Frustrating spins 1 on a strip of 6 edge-sharing triangles

All 8 sites have spin s = 1. H = Σ J Sᵢ·Sⱼ over 13 bonds:
J = 4 on 1–3, 3–5, 4–6, 6–8
J = 1 on 2–3, 3–4, 5–6, 6–7
J = x on 1–2, 2–4, 4–5, 5–7, 7–8
As x rises from 0, bound the first point x* at which the ground state's total spin changes.

Bounds are rounded outwards (lower ones down, upper ones up), and the intercepts and slopes of the states' lines are rounded up. Percentages come from the printed bounds.

Write H = A + xB. For x ≤ 0, Lieb–Mattis applies to the sublattices {1,2,4,5,7,8} and {3,6}, of spins 6×1 = 6 and 2×1 = 2, so S = 4. Let E be the lowest energy with S = 4, and F that of the other 8 sectors. Certified diagonalization (<0.1 s) gives, at x = 0:
S | multiplets | energy ≥ | slope ⟨B⟩ ≤
0 | 91 | −24.242 | −1.863
1 | 232 | −24.873 | −0.692
2 | 280 | −25.532 | 1.029
3 | 238 | −26.082 | 2.668
4 | 154 | −26.599 | 4.373
5 | 76 | −17.640 | 4.471
6 | 28 | −7.358 | 4.476
7 | 7 | 5.688 | 4.785
The one sector left out has energy ≥ 19.999.

Split B into solvable pieces, with S(…) summing spins:
  S₂·S(1,4) ≥ −1×(2 + 1) = −3; likewise S₇·S(5,8)
  S₄·S₅ ≥ −1×(1 + 1) = −2
So B ≥ −2×3 − 2 = −8. By Weyl, F ≥ −26.082 − 8x while E's state at x = 0 gives E ≤ −26.598 + 4.373x, so x* ≥ 0.516/12.373 ≥ 0.0417.

E and F are concave, so they lie above their chords and below their states' lines ⟨A⟩ + x⟨B⟩. The spin holds while one of E's lines is under F's chords, and has changed once one of F's lines is under E's chords. A coarse scan first finds the spin changed at x = 0.5, so start there.
x = 0.5: E ≥ −24.461 with line −26.544 + 4.169x, and F ≥ −25.697 (S = 0) with line −23.726 − 3.939x.
  −26.598 + 4.373x minus F's chord is −0.516 at 0 and 1.2855 at 0.5, so x* ≥ 0.5×0.516/1.8015 ≥ 0.14.
  S = 3's line from x = 0, −26.081 + 2.668x, minus E's chord is 0.518 at 0 and −0.286 at 0.5, so x* ≤ 0.5×0.518/0.804 ≤ 0.33.
x = 0.2: E ≥ −25.732 with line −26.591 + 4.302x, and F ≥ −25.576 (S = 3) with line −26.053 + 2.393x.
  [0, 0.2] is safe: at worst, at 0.2, −25.730 < −25.576.
  −26.591 + 4.302x minus F's chord is −0.1546 at 0.2 and 1.257 at 0.5, so x* ≥ 0.2 + 0.3×0.1546/1.4116 ≥ 0.232.
  −26.053 + 2.393x minus E's chord is 0.1576 at 0.2 and −0.3955 at 0.5, so x* ≤ 0.2 + 0.3×0.1576/0.5531 ≤ 0.286.
x = 0.3: E ≥ −25.304 with line −26.581 + 4.261x, and F ≥ −25.344 (S = 3) with line −26.019 + 2.254x.
  −26.581 + 4.261x minus F's chord is −0.1528 at 0.2 and 0.0413 at 0.3, so x* ≥ 0.2 + 0.1×0.1528/0.1941 ≥ 0.2787.
  −26.019 + 2.254x minus E's chord is 0.1638 at 0.2 and −0.0388 at 0.3, so x* ≤ 0.2 + 0.1×0.1638/0.2026 ≤ 0.2809.
x = 0.28: E ≥ −25.3886 with line −26.5839 + 4.2692x, and F ≥ −25.3886 (S = 3) with line −26.0271 + 2.281x.
  −26.5839 + 4.2692x minus F's chord is −0.15406 at 0.2 and 0.000076 at 0.28, so x* ≥ 0.2 + 0.08×0.15406/0.154136 ≥ 0.2799.
  −26.0271 + 2.281x minus E's chord is 0.00018 at 0.28 and −0.0388 at 0.3, so x* ≤ 0.28 + 0.02×0.00018/0.03898 ≤ 0.2801.

So 0.2799 ≤ x* ≤ 0.2801. The width is 0.071% of the lower end, and Weyl's bound reached 15% of that end. To first order in x, S = 3 would cross at (−26.082 + 26.599)/(4.373 − 2.668) ≈ 0.303. Classical spins start to cant near 0.351. Further diagonalization finds a ground state with S = 3 at x = 0.281; S = 0 at x = 0.5, 1, 1.5, 2, 3 and 5; S = 1 at x = 10.